Onsager's bound for 36 line charges in an anisotropic harmonic trap

36 classical line charges (or point vortices) move in a plane: 30 of kind A (charge q = 1) and 6 of kind B (charge q = 2). A pair at distance r has the energy −qq′ ln r, and the trap gives each particle q(x² + 4y²)/2. Enclose the lowest energy E₀.

Bounds are rounded outwards (lower ones down, upper ones up). Gaps come from the printed bounds.

Onsager's idea is to smear each charge over a disc of radius a. By Newton's theorem that can only lower the repulsions, and it adds the self-energy q²(1/8 − ½ ln a). The result is a charged fluid, whose energy is convex in its density, so it can't lie below the fluid's equilibrium.

The fluid. A uniform ellipse with charge Q = 42 and semi-axes X, Y has the inner field 2Q(x/X, y/Y)/(X + Y). To cancel the trap it needs X(X + Y) = 84 and Y(X + Y) = 21. So (X + Y)² = 105, X = 8.1976 and Y = 2.0494. Its energy is Q²[3/8 − ½ ln((X + Y)/2)] = 1764[3/8 − ¼ ln(105/4)] = −779.541.

Smearing also raises a particle's trap energy by (5/8)qa². The two costs are least at a² = (2/5)q, when the disc has the fluid's density, and then total q²(3/8 − ½ ln a). The table uses the unrounded a.
kind | a | cost each | cost in all
A | 0.6325 | 0.60407 | 18.122
B | 0.8944 | 1.72314 | 10.339
Subtracting 28.461 gives E₀ ≥ −808.002.

The best of 300 numerical descents gives −808.002 ≤ E₀ ≤ −807.786. Smearing adds 5.400 to each of its second moments Σqx², which the table compares with the fluid's.
axis | fluid's edge | farthest particle | fluid's moment | crystal's | smeared crystal's
x | 8.20 | 7.25 | 705.6 | 700.3 | 705.7
y | 2.05 | 1.61 | 44.10 | 38.68 | 44.08

Overlapping discs account for 11.7% of the gap (uncertified, from unrounded values): 44 AA pairs within 1.26, the closest at 1.08 (6.2%) and 22 AB pairs within 1.53, the closest at 1.33 (5.5%). The rest is the smeared crystal's energy above the fluid's. Relative to Σq² = 54, the gap is 0.40%. Other shapes, each at its best size, do no better:
smearing | lower bound | gap
hollow rings | −810.61 | 5.2%
Gaussian clouds | −809.05 | 2.3%
discs of one radius, 0.717 | −808.768 | 1.8%